Energy bounds for the spin-½ XXZ chain with nickel-mean bonds

An infinite chain has spins Sₙ of length ½ (ħ = 1). A bond of type A adds 0.25 (SˣₙSˣₙ₊₁ + SʸₙSʸₙ₊₁) + 0.5 SᶻₙSᶻₙ₊₁ to H, and one of type B adds SˣₙSˣₙ₊₁ + SʸₙSʸₙ₊₁ + 2 SᶻₙSᶻₙ₊₁. The letters are those of the infinite word that A → ABBB, B → A generates. Bound the ground-state energy per site, e.

Bounds are rounded outwards (lower ones down, upper ones up). Gaps come from the printed bounds.

The word begins ABBBAAAABBBABBBABBBABBBA. The letter counts transform by [[1, 1], [3, 0]], with leading eigenvalue (1 + √13)/2, so A and B have frequencies (−1 + √13)/6 and (7 − √13)/6. Counting longer words in the substituted ones gives theirs likewise. Share each term equally among the windows of three spins that hold it. H is the sum of the windows' operators, so e is at least the mean of their lowest levels.

bonds | frequency | operator | lowest level
AA | (−5 + 2√13)/9 | 0.125 (Sˣ₁Sˣ₂ + Sʸ₁Sʸ₂) + 0.25 Sᶻ₁Sᶻ₂ + 0.125 (Sˣ₂Sˣ₃ + Sʸ₂Sʸ₃) + 0.25 Sᶻ₂Sᶻ₃ | −(1 + √3)/16 ≈ −0.1708
AB | (7 − √13)/18 | 0.125 (Sˣ₁Sˣ₂ + Sʸ₁Sʸ₂) + 0.25 Sᶻ₁Sᶻ₂ + 0.5 (Sˣ₂Sˣ₃ + Sʸ₂Sʸ₃) + Sᶻ₂Sᶻ₃ | −(5 + √129)/32 ≈ −0.5112
BA | (7 − √13)/18 | 0.5 (Sˣ₁Sˣ₂ + Sʸ₁Sʸ₂) + Sᶻ₁Sᶻ₂ + 0.125 (Sˣ₂Sˣ₃ + Sʸ₂Sʸ₃) + 0.25 Sᶻ₂Sᶻ₃ | −(5 + √129)/32 ≈ −0.5112
BB | (7 − √13)/9 | 0.5 (Sˣ₁Sˣ₂ + Sʸ₁Sʸ₂) + Sᶻ₁Sᶻ₂ + 0.5 (Sˣ₂Sˣ₃ + Sʸ₂Sʸ₃) + Sᶻ₂Sᶻ₃ | −(1 + √3)/4 ≈ −0.6830

So e ≥ −0.4924.

On four spins equal shares give −0.5027. Shares may depend on the word, if they still add up along the chain. These optimized and rounded ones do better:

bonds | frequency | operator | lowest level
AAA | (−10 + 4√13)/27 | 0.1 (Sˣ₁Sˣ₂ + Sʸ₁Sʸ₂) + 0.1 Sᶻ₁Sᶻ₂ + 0.1 (Sˣ₂Sˣ₃ + Sʸ₂Sʸ₃) + 0.3 Sᶻ₂Sᶻ₃ + 0.05 (Sˣ₃Sˣ₄ + Sʸ₃Sʸ₄) + 0.1 Sᶻ₃Sᶻ₄ | −0.1709
AAB | (−5 + 2√13)/27 | 0.1 (Sˣ₁Sˣ₂ + Sʸ₁Sʸ₂) + 0.1 Sᶻ₁Sᶻ₂ + 0.2 (Sˣ₂Sˣ₃ + Sʸ₂Sʸ₃) + 0.4 Sᶻ₂Sᶻ₃ + 0.2 (Sˣ₃Sˣ₄ + Sʸ₃Sʸ₄) + 0.4 Sᶻ₃Sᶻ₄ | −0.3277
ABB | (7 − √13)/18 | 0.5 (Sˣ₂Sˣ₃ + Sʸ₂Sʸ₃) + Sᶻ₂Sᶻ₃ + 0.3 (Sˣ₃Sˣ₄ + Sʸ₃Sʸ₄) + 0.6 Sᶻ₃Sᶻ₄ | −(4 + 3√6)/20 ≈ −0.5674
BAA | (−5 + 2√13)/27 | 0.2 (Sˣ₁Sˣ₂ + Sʸ₁Sʸ₂) + 0.4 Sᶻ₁Sᶻ₂ + 0.1 (Sˣ₂Sˣ₃ + Sʸ₂Sʸ₃) + 0.4 Sᶻ₂Sᶻ₃ + 0.05 (Sˣ₃Sˣ₄ + Sʸ₃Sʸ₄) + 0.1 Sᶻ₃Sᶻ₄ | −0.2915
BAB | (31 − 7√13)/54 | 0.2 (Sˣ₁Sˣ₂ + Sʸ₁Sʸ₂) + 0.4 Sᶻ₁Sᶻ₂ + 0.2 (Sˣ₂Sˣ₃ + Sʸ₂Sʸ₃) + 0.5 Sᶻ₂Sᶻ₃ + 0.2 (Sˣ₃Sˣ₄ + Sʸ₃Sʸ₄) + 0.4 Sᶻ₃Sᶻ₄ | −0.4505
BBA | (7 − √13)/18 | 0.3 (Sˣ₁Sˣ₂ + Sʸ₁Sʸ₂) + 0.6 Sᶻ₁Sᶻ₂ + 0.5 (Sˣ₂Sˣ₃ + Sʸ₂Sʸ₃) + Sᶻ₂Sᶻ₃ + 0.05 (Sˣ₃Sˣ₄ + Sʸ₃Sʸ₄) | −0.5765
BBB | (7 − √13)/18 | 0.3 (Sˣ₁Sˣ₂ + Sʸ₁Sʸ₂) + 0.6 Sᶻ₁Sᶻ₂ + 0.4 (Sˣ₂Sˣ₃ + Sʸ₂Sʸ₃) + 0.8 Sᶻ₂Sᶻ₃ + 0.3 (Sˣ₃Sˣ₄ + Sʸ₃Sʸ₄) + 0.6 Sᶻ₃Sᶻ₄ | −0.7

So e ≥ −0.4745.

From above, cut the chain into blocks in symmetrized ground states, so that cut bonds average to zero. For example, open blocks have ground energies −0.250 for A, −1.000 for B, −0.547 for AAA, −1.268 for AAB, −1.549 for ABB, −2.011 for BAB and −2.186 for BBB. Optimized cuts give e ≤ −0.397 for blocks of up to 2 spins, −0.440 for 4, −0.440 for 6, −0.4431 for 8, −0.4440 for 10, −0.4446 for 12 and −0.4452 for 14. With up to six, the main blocks are BBB (75% of the spins) and AA (24%). After 8 substitutions A and B become blocks of 1159 and 508 spins that tile the chain with the frequencies of A and B. On them, matrix-product states of bond dimension 16 have energies of at most −515.60 and −228.39, so the mean energy over the mean length gives e ≤ −0.4465.

In the optimized lower bounds below, each window may pass to the next any operator on their common spins, which can beat the shares printed above. A gap is the distance to −0.4465, as a fraction of |e| ≈ 0.4465.

spins | words | equal shares | gap | optimized | gap | time
3 | 4 | −0.4924 | 10% | −0.4924 | 10% | 0.1 s
4 | 7 | −0.5027 | 13% | −0.474 | 6.2% | 0.3 s
5 | 9 | −0.474 | 6.2% | −0.4554 | 2.0% | 0.6 s
6 | 10 | −0.477 | 6.8% | −0.4513 | 1.1% | 2 s

Hence −0.4513 ≤ e ≤ −0.4465. The lower bound comes from the optimized windows of six spins in this table, by a separate certificate that is not printed.